Blume–Capel model on the checkerboard lattice, with J₁, J₂, J₂′, J₄ and D

The infinite checkerboard lattice consists of the integer points (x, y) with x + y odd, with metric R² = x² + y². Only symmetries that also keep the grid of points with x and y both even count. Each site has a spin S = 0 or ±1, and H = Σ J SᵢSⱼ + Σ D Sᵢ², counting each pair once, with couplings labelled by symmetry class.

class | R² | example | pairs per site
1 | 2 | (1,0) to (0,1) | 2
2 | 4 | (−1,0) to (1,0) | 1
2′ | 4 | (0,1) to (2,1) | 1
4 | 10 | (3,0) to (0,1) | 4

Bound the ground-state energy per site, E₀, for (J₁, J₂, J₂′, J₄, D) = (−3, 1, −1, 1, −1), (5, 1, −2, −1, 5), (3, 1, 1, −1, 1), (3, 1, 2, −1, 6), (−5, 3, 3, 1, 7) and (8, 6, 6, 1, −3).

With spatial averages Q = ⟨S²⟩ and C = ⟨SᵢSⱼ⟩, the energy per site is E = 2J₁C₁ + J₂C₂ + J₂′C₂′ + 4J₄C₄ + DQ. An inequality that holds in every state of a small cluster can be averaged over all the cluster's symmetry images. That makes it a linear constraint on these moments in any configuration, periodic or not. Below, a, b, c, … are the values on a cluster's sites, in order, and brackets give the classes of their pairs. Each step adds a constraint that the last optimum violates, and minimizes E again. The steps were picked from a wider search, with the final certificate known.

For (−3, 1, −1, 1, −1), E = −Q − 6C₁ + C₂ − C₂′ + 4C₄. Term by term, E ≥ −13 at the moments (Q, C₁, C₂, C₂′, C₄) = (1, 1, −1, 1, −1).
On the right triangle a (−1,0), b (1,0), c (0,1) [ac, bc in class 1; ab in 2], the integer N = 2c−a−b has ⟨N⟩ = 0 and ⟨N²⟩ = 6Q − 8C₁ + 2C₂, so N(N−1) ≥ 0 gives L₁ = 3Q − 4C₁ + C₂ ≥ 0. It was −2 at the last optimum; now linear programming gives E ≥ −11 at (1, 1, 1, 1, −1).
On the triangle a (1,0), b (−2,1), c (0,1) [ac in 1; bc in 2′; ab in 4], (3c−2a−b)(3c−2a−b−1) ≥ 0 gives L₂ = 7Q − 6C₁ − 3C₂′ + 2C₄ ≥ 0. It was −4; now E ≥ −29/3 at (1, 1, 1, −1/3, −1).
On the sites of L₂, ab − ac − bc ≥ −1 in all 3³ states, so L₃ = 1 − C₁ − C₂′ + C₄ ≥ 0. It was −2/3; now E ≥ −9 at (1, 1, 1, −1, −1).
On (1,0), (−2,1), (1,2) [ac in 2′; ab, bc in 4], ab + ac + bc ≥ −1 in all 3³ states, so L₄ = 1 + C₂′ + 2C₄ ≥ 0. It was −2; now E ≥ −7 at (1, 1, 1, −1/3, −1/3).
On (1,0), (0,1), (2,1) [ab, ac in 1; bc in 2′], −ab − ac + bc ≥ −1 in all 3³ states, so L₅ = 1 − 2C₁ + C₂′ ≥ 0. It was −4/3, but (1, 1/2, −1, 0, −1/2) still reaches −7.
On the sites of L₁, ab − ac − bc ≥ −1 in all 3³ states, so L₆ = 1 − 2C₁ + C₂ ≥ 0. It was −1; now E ≥ −6 at (1, 1/2, 0, 0, −1/2).
The certificate is E + 6 = (5/2)L₃ + (3/4)L₄ + (3/4)L₅ + L₆ + (1 − Q), in which no term is negative. From above, a search of periodic cells suggests S = −1 where x − y ≡ 1, 3 mod 8; otherwise S = +1 (8-site cell). Per cell SᵢSⱼ sums to 8 over 16, 0 over 8, 0 over 8 and −16 over 32 pairs, which matches the optimum, so E₀ = −6.
Relative to the ordering energy (a uniformly random configuration’s energy minus this one’s), −2/3 + 6 = 16/3, the gap went 131%, 94%, 69%, 56%, 19%, 19%, 0, and dropping one constraint reopens it to 44% (L₃), 19% (L₄), 19% (L₅) or 19% (L₆). For general couplings the multipliers are (2J₄ − J₁ − J₂ − J₂′)/2 on L₃, (J₁ + J₂ + J₂′ + 6J₄)/4 on L₄, (J₂′ − 3J₁ − 3J₂ − 2J₄)/4 on L₅, J₂ on L₆ and −D on (1 − Q). Varying J₄ alone, the proof holds for 1/2 ≤ J₄ ≤ 5/2. Below 1/2 the structure is beaten by S = +1 everywhere, with moments (1, 1, 1, 1, 1).

For (5, 1, −2, −1, 5), E = 5Q + 10C₁ + C₂ − 2C₂′ − 4C₄. With L₁ to L₆, E ≥ −17 at (0, −1, −1, 1, 1).
On (3,0), (0,1) [in class 4], (a−b)(a−b−1) ≥ 0 gives L₇ = Q − C₄ ≥ 0. It was −1; now E ≥ −13 at (0, −1, −1, 1, 0).
On (0,1), (2,1) [in class 2′], (a−b)(a−b−1) ≥ 0 gives L₈ = Q − C₂′ ≥ 0. It was −1; now E ≥ −12 at (1, −1, −1, 1, 1).
On (0,−1), (3,0), (0,1) [ac in 2; ab, bc in 4], (a−2b+c)(a−2b+c−1) ≥ 0 gives L₉ = 3Q + C₂ − 4C₄ ≥ 0. It was −2; now E ≥ −10 at (0, −1, −1, 0, −1/4).
On (1,0), (0,1) [in class 1], a² + b² + 2ab ≥ 0 in all 3² states, so L₁₀ = Q + C₁ ≥ 0. It was −1, but (1, −1, −1, 1, 1/2) still reaches −10.
On the sites of L₂, (a−2b+c)(a−2b+c−1) ≥ 0 gives L₁₁ = 3Q + C₁ − 2C₂′ − 2C₄ ≥ 0. It was −1; now E ≥ −9 at (1, −1, −1, 1/2, 1/2).
On a (1,0), b (−2,1), c (0,1), d (1,2) [ac, cd in 1; ad, bc in 2′; ab, bd in 4], 2c² − ab + 2ac + ad − 2bc − bd + 2cd ≥ −1 in all 3⁴ states, so L₁₂ = 1 + 2Q + 4C₁ − C₂′ − 2C₄ ≥ 0. It was −5/2; now E ≥ −4 at (1, −1, −1, 1, −1).
On the square a (0,−1), b (−1,0), c (1,0), d (0,1), add these lines, whose means follow the arrows:
  a² + b² + c² + d² → 4Q
  2(ab + ac + bd + cd) → 8C₁
  2(ad + bc) → 4C₂
Over 3⁴ states the least sum is 0, so L₁₃ = Q + 2C₁ + C₂ ≥ 0. It was −2; now E ≥ −2 at (1/4, −1/4, 1/4, 0, 1/4).
The certificate is E + 2 = 2L₁₂ + L₁₃. Take S = −1 where x ≡ 0 mod 2; otherwise S = +1 (2-site cell). Per cell SᵢSⱼ sums to −4 over 4, 2 over 2, 2 over 2 and −8 over 8 pairs, and the moments are (1, −1, 1, 1, −1), so E₀ = −2.
Relative to the ordering energy, 10/3 + 2 = 16/3, the gap went 281%, 206%, 188%, 150%, 150%, 131%, 38%, 0, and dropping one constraint reopens it to 113% (L₁₂) or 38% (L₁₃).

For (3, 1, 1, −1, 1), E = Q + 6C₁ + C₂ + C₂′ − 4C₄. With L₁ to L₁₃, E ≥ −33/5 at (1, −3/5, 1/5, −1, 4/5).
On the sites of L₄, (a−2b+c)(a−2b+c−1) ≥ 0 gives L₁₄ = 3Q + C₂′ − 4C₄ ≥ 0. It was −6/5; now E ≥ −6 at (1, −3/4, 1/2, −1, 1/2).
On the sites of L₄, −ab + ac − bc ≥ −1 in all 3³ states, so L₁₅ = 1 + C₂′ − 2C₄ ≥ 0. It was −1; now E ≥ −5 at (1, −1, 1, −1, 0).
On the sites of L₅, ab + ac + bc ≥ −1 in all 3³ states, so L₁₆ = 1 + 2C₁ + C₂′ ≥ 0. It was −2; now E ≥ −4 at (1, −1/2, 0, 0, 1/2).
The certificate is E + 4 = (3/4)L₁₂ + L₁₃ + (5/4)L₁₅ + (1/2)L₁₆ + (3/2)(1 − Q). Take S = −1 where 3x + y ≡ 1, 3 mod 8; otherwise S = +1 (8-site cell). Per cell SᵢSⱼ sums to −8 over 16, 0 over 8, 0 over 8 and 16 over 32 pairs, which matches the optimum, so E₀ = −4.
Relative to the ordering energy, 2/3 + 4 = 14/3, the gap went 56%, 43%, 21%, 0, and dropping one constraint reopens it to 28% (L₁₂), 21% (L₁₃), 15% (L₁₅) or 21% (L₁₆). For general couplings the multipliers are (J₁ − J₂ − J₂′ − 2J₄)/4 on L₁₂, J₂ on L₁₃, (J₂ + J₂′ − J₁ − 6J₄)/4 on L₁₅, (J₁ − J₂ + J₂′ + 2J₄)/2 on L₁₆ and (J₁ + J₂ − J₂′ − 2J₄ − 2D)/2 on (1 − Q). Varying J₂′ alone, the proof holds for 0 ≤ J₂′ ≤ 4. Above 4 the structure is beaten by S = −1 where x − y ≡ 1 mod 4; otherwise S = +1 (4-site √2×√2 cell), with moments (1, 0, −1, −1, 0).

For (3, 1, 2, −1, 6), E = 6Q + 6C₁ + C₂ + 2C₂′ − 4C₄. With L₁ to L₁₆, E ≥ −1 at (1/9, −1/9, 1/9, −7/9, −1/9).
On the square a (1,0), b (0,1), c (2,1), d (1,2), add:
  a² + b² + c² + d² → 4Q
  2(ab + ac + bd + cd) → 8C₁
  2(ad + bc) → 4C₂′
Over 3⁴ states the least sum is 0, so L₁₇ = Q + 2C₁ + C₂′ ≥ 0. It was −8/9; now E ≥ −1/8 at (3/8, −1/4, 1/8, 1/8, 5/16).
On (1,0), (3,0), (0,1) [ac in 1; ab in 2; bc in 4], b² + c² − ab + ac − 2bc ≥ 0 in all 3³ states, so L₁₈ = 2Q + C₁ − C₂ − 2C₄ ≥ 0. It was −1/4; now E ≥ 0 at (0, 0, 0, 0, 0).
The certificate is E = (3/4)L₉ + (3/4)L₁₃ + 2L₁₇ + (1/2)L₁₈. Take S = 0 everywhere. Per cell SᵢSⱼ sums to 0 over 4, 0 over 2, 0 over 2 and 0 over 8 pairs, which matches the optimum, so E₀ = 0.
Relative to the ordering energy, 4, the gap went 25%, 3.1%, 0, and dropping one constraint reopens it to 8.3% (L₁₃), 25% (L₁₇) or 3.1% (L₁₈). Dropping just L₉ costs nothing. For general couplings the multipliers are (J₂ + J₂′ − J₁ − 3J₄)/4 on L₉, (3J₁ + J₂ − 3J₂′ + J₄)/4 on L₁₃, J₂′ on L₁₇, (J₁ − J₂ − J₂′ − J₄)/2 on L₁₈ and 3J₄ + D − J₁ on Q. Varying J₂ alone, the proof holds for −2 ≤ J₂ ≤ 2.

For (−5, 3, 3, 1, 7), E = 7Q − 10C₁ + 3C₂ + 3C₂′ + 4C₄. With L₁ to L₁₈, E ≥ −23/7 at (3/7, 1/7, −5/7, −5/7, −1/7).
On the square a (1,0), b (0,1), c (2,1), d (1,2) [ab, ac, bd, cd in 1; ad, bc in 2′], N = a−b−c+d has ⟨N⟩ = 0 and ⟨N²⟩ = 4Q − 8C₁ + 4C₂′, so N(N−1) ≥ 0 gives L₁₉ = Q − 2C₁ + C₂′ ≥ 0. It was −4/7; now E ≥ −19/7 at (3/7, 1/7, −5/7, −1/7, −3/7).
On the sites of L₉, ab + ac + bc ≥ −1 in all 3³ states, so L₂₀ = 1 + C₂ + 2C₄ ≥ 0. It was −4/7; now E ≥ −43/23 at (3/23, 1/23, −5/23, −1/23, −9/23).
On the sites of L₉, a² + c² + ab + 2ac + bc ≥ 0 in all 3³ states, so L₂₁ = Q + C₂ + C₄ ≥ 0. It was −11/23; now E ≥ −7/5 at (3/5, 2/5, −1/5, 1/5, −2/5).
On the sites of L₁₂, a² + b² + d² + 2ab − ac + 2ad − bc + 2bd − cd ≥ 0 in all 3⁴ states, so L₂₂ = 3Q − 2C₁ + C₂′ + 4C₄ ≥ 0. It was −2/5; now E ≥ −8/7 at (4/7, 5/14, −2/7, 1/7, −2/7).
On the square a (0,−1), b (−1,0), c (1,0), d (0,1) [ab, ac, bd, cd in 1; ad, bc in 2], N = b+c−a−d has ⟨N⟩ = 0 and ⟨N²⟩ = 4Q − 8C₁ + 4C₂, so N(N−1) ≥ 0 gives L₂₃ = Q − 2C₁ + C₂ ≥ 0. It was −3/7; now E ≥ −1/3 at (2/3, 1/6, −1/3, −1/3, −1/3).
The certificate is E + 1/3 = (7/3)L₁₉ + (1/3)L₂₀ + (2/3)L₂₁ + (2/3)L₂₂ + 2L₂₃. Take S = −1 where x − y ≡ 0 mod 3; S = +1 for 2; otherwise S = 0 (6-site cell). Per cell SᵢSⱼ sums to 2 over 12, −2 over 6, −2 over 6 and −8 over 24 pairs, which matches the optimum, so E₀ = −1/3.
Relative to the ordering energy, 14/3 + 1/3 = 5, the gap went 59%, 48%, 31%, 21%, 16%, 0, and dropping one constraint reopens it to 21% (L₁₉), 3.3% (L₂₁), 18% (L₂₂) or 16% (L₂₃). Dropping just L₂₀ costs nothing. As C₁ = 1/6 + (1/12)L₁₉ − (1/6)L₂₀ + (2/3)L₂₁ − (1/12)L₂₂ − (1/2)L₂₃, any configuration within ε of E₀ has 1/6 − (1/2)ε ≤ C₁ ≤ 1/6 + ε.

For (8, 6, 6, 1, −3), E = −3Q + 16C₁ + 6C₂ + 6C₂′ + 4C₄. With L₁ to L₂₃, E ≥ −15 at (1, 0, −1, −1, 0).
The certificate is E + 15 = 2L₁₃ + 6L₁₆ + 2L₂₀ + 5(1 − Q) + 2(1 + C₂). Take S = −1 where x − y ≡ 1 mod 4; otherwise S = +1 (4-site √2×√2 cell). Per cell SᵢSⱼ sums to 0 over 8, −4 over 4, −4 over 4 and 0 over 16 pairs, which matches the optimum, so E₀ = −15.
Relative to the ordering energy, −2 + 15 = 13, dropping one constraint reopens the gap to 21% (L₁₃). Dropping just L₁₆ or L₂₀ costs nothing. The simpler choice of S = −1 where x ≡ 0 mod 2; otherwise S = +1 (2-site cell) has moments (1, −1, 1, 1, −1), so the certificate's nonzero term is 1 + C₂ = 2, and it lies 2·2 = 4 above the lower bound.

The searches whose results were kept took 0.3 s.